Free energy of the Ising antiferromagnet on the hyperoctagon lattice with two types of bond

The infinite hyperoctagon lattice has sites A, B, C and D in each cell (x,y,z). With a bare letter meaning cell 0, the bonds of type 1 are the translates of A–C(1,0,0), A–D(0,0,−1), B–C and B–D; those of type 2 are the translates of A–B and C–D(0,1,0). Each site has a spin + or −, and δᵢⱼ is 1 for equal spins and 0 otherwise. The Boltzmann weight has a factor (3/4)^δᵢⱼ for each bond of type 1 and (1/8)^δᵢⱼ for each bond of type 2. Up to a shift of the energy's zero, that is H = −ΣJσᵢσⱼ with βJ₁ = −0.144 and βJ₂ = −1.040. Z sums these weights on a box of N sites with free boundaries. Bound p = lim (ln Z)/N, which is −βf per site.

Bounds are rounded outwards (lower ones down, upper ones up), and the gaps between them come from the printed numbers.

Label sublattices by x + y + z mod 2, and give the states +, − independent probabilities (1/8, 7/8) on A₀, B₁, C₀ and D₀; (7/8, 1/8) on A₁, B₀, C₁ and D₁. By Gibbs–Bogoliubov, p is at least any state's entropy plus its mean log weight, here 0.3768 + (7/32) ln(3/4) + (7/64) ln(1/8), so p ≥ 0.0864.

Order the sites by z, then y, then x, then letter, and write the weight as a product of one factor W per site, which depends on that site and on a few earlier ones, its shield. Summing over the last site turns its W into a number R(shield), and so on backwards, so each site multiplies Z by between min R and max R. Moving a positive factor from some sites in one W to their translates in another leaves p unchanged, and can make R more even. Each site is numbered 0, and its shield 1, 2, … is the first k of its list, but always includes those before the semicolon, with which it interacts.
A: D(0,0,−1); C(0,−1,0), A(−1,0,0), C(1,−1,0), D(1,0,−1), D(1,1,−1), D(0,1,−1), D(−1,0,0), C(2,−1,0), D(−1,1,−1)
B: A; C(0,−1,0), A(−1,0,0), D(0,1,−1), D(−1,0,0), D(−1,1,−1), C(1,−1,0), D(−1,−1,0), C(−1,0,0), D(1,1,−1)
C: B, A(−1,0,0); D(0,1,−1), D(−1,1,−1), C(−1,0,0), D(0,2,−1), D(−1,0,0), D(1,1,−1), D(1,2,−1), A
D: B, C(0,−1,0); D(−1,0,0), C(1,−1,0), D(−1,−1,0), D(0,−1,0), C, A, D(1,−1,0), D(1,0,−1)
Shield states are listed up to reversing all spins.

With nothing moved, only the sites that interact with site 0 matter.
A: W = (3/4)^δ₀₁, and R = 3/4 + 1 = 7/4 always.
B: W = (1/8)^δ₀₁, and R = 1/8 + 1 = 9/8 always.
C: W = (3/4)^(δ₀₁ + δ₀₂), so R(++) = 9/16 + 1 = 25/16, R(+−) = 2×3/4 = 3/2.
D: W = (3/4)^δ₀₁ · (1/8)^δ₀₂, so R(++) = 3/32 + 1 = 35/32, R(+−) = 3/4 + 1/8 = 7/8.
Hence 7/4 × 9/8 × 3/2 × 7/8 ≤ e^(4p) ≤ 7/4 × 9/8 × 25/16 × 35/32, and 0.237 ≤ p ≤ 0.304.

At k = 2, move factors from 1,2 of B to 0,2 of A and 1,2 of D to 0,2 of B.
A: W = (3/4)^δ₀₁ · (11/13)^δ₀₂, so R(++) = 33/52 + 1 = 85/52, R(+−) = 3/4 + 11/13 = 83/52.
B: W = (1/8)^δ₀₁ · (13/11)^δ₁₂ · (5/4)^δ₀₂, so R(++) = 65/352 + 13/11 = 481/352, R(+−) = 1/8 + 5/4 = 11/8.
C: W = (3/4)^(δ₀₁ + δ₀₂), so R(++) = 9/16 + 1 = 25/16, R(+−) = 2×3/4 = 3/2.
D: W = (3/4)^δ₀₁ · (1/8)^δ₀₂ · (4/5)^δ₁₂, and R = 3/40 + 4/5 = 7/8 always.
Hence 83/52 × 481/352 × 3/2 × 7/8 ≤ e^(4p) ≤ 85/52 × 11/8 × 25/16 × 7/8, and 0.262 ≤ p ≤ 0.281.

At k = 3, move factors from 1,2 of A to 3,0 of C; 1,2 of B to 0,2 of A; 1,3 of B to 0,3 of A; 1,2 of C to 0,3 of B and 1,2 of D to 0,2 of B.
A: W = (3/4)^δ₀₁ · (44/45)^δ₁₂ · (37/44)^δ₀₂ · (34/35)^δ₀₃, so R(+++) = 0.5990 + 0.9778 = 1.5768, R(++−) = 0.6167 + 0.9498 = 1.5665, R(+−+) = 0.7286 + 0.8409 = 1.5695, R(+−−) = 0.7500 + 0.8169 = 1.5669.
B: W = (1/8)^δ₀₁ · (44/37)^δ₁₂ · (35/34)^δ₁₃ · (27/26)^δ₀₃ · (5/4)^δ₀₂, so R(+++) = 0.1986 + 1.2242 = 1.4228, R(++−) = 0.1858 + 1.2349 = 1.4207, R(+−+) = 0.1336 + 1.2868 = 1.4204, R(+−−) = 0.1250 + 1.2981 = 1.4231.
C: W = (3/4)^(δ₀₁ + δ₀₂) · (45/44)^δ₀₃ · (26/27)^δ₁₂, so R(+++) = 0.55398 + 0.96296 ≈ 1.5169, R(++−) = 0.5417 + 0.9848 = 1.5265, R(+−+) = R(+−−) = 0.7670 + 0.7500 = 1.5170.
D: W = (3/4)^δ₀₁ · (1/8)^δ₀₂ · (4/5)^δ₁₂, and R = 3/40 + 4/5 = 7/8 always.
Hence, rounding outwards, 1.5665 × 1.4203 × 1.5169 × 7/8 ≤ e^(4p) ≤ 1.5769 × 1.4231 × 1.5266 × 7/8, and 0.2707 ≤ p ≤ 0.2745.

Next, arbitrary moved factors are optimized for each side separately, the lower one by a local search. The upper bound is then the Markov entropy decomposition, which replaces the entropy per site by that of a site given its shield. Gaps are relative to Δ = p − 0.0294, the gain over uniformly random states, which is 0.243 at the midpoint of the best bounds.
k | shield states | p ≥ | p ≤ | gap/Δ | time
1 | 6 | 0.237 | 0.304 | 28% | 0.09 s
2 | 8 | 0.263 | 0.281 | 7.4% | 0.09 s
3 | 16 | 0.2710 | 0.2731 | 0.86% | 0.09 s
4 | 32 | 0.2710 | 0.2730 | 0.82% | 0.1 s
6 | 128 | 0.27153 | 0.27239 | 0.35% | 0.2 s
8 | 512 | 0.27186 | 0.27204 | 0.074% | 0.3 s
10 | 2,048 | 0.27188 | 0.27201 | 0.053% | 2 s

The Bethe approximation, 0.27193, is not excluded by the bounds. At k = 8, the upper bound is 0.304 with nothing moved, no better with one-site factors and 0.27204 with pairs, as with all factors.

The local distribution that attains the k = 10 upper bound has, uncertified, ⟨δᵢⱼ⟩ = 0.427 on type 1 and ⟨δᵢⱼ⟩ = 0.111 on type 2, against 0.219 and 0.219 in the product state. With the weight (1/8)^(δᵢⱼ) changed to w^(δᵢⱼ), the bounds on p are these.
w | product state ≥ | k = 8 ≥ | k = 8 ≤
1/15 | 0.042 | 0.24521 | 0.24545
1/10 | 0.066 | 0.26061 | 0.26081
1/8 | 0.086 | 0.27186 | 0.27204
1/6 | 0.122 | 0.29006 | 0.29020
1/5 | 0.152 | 0.30415 | 0.30427
1/3 | 0.274 | 0.356863 | 0.356909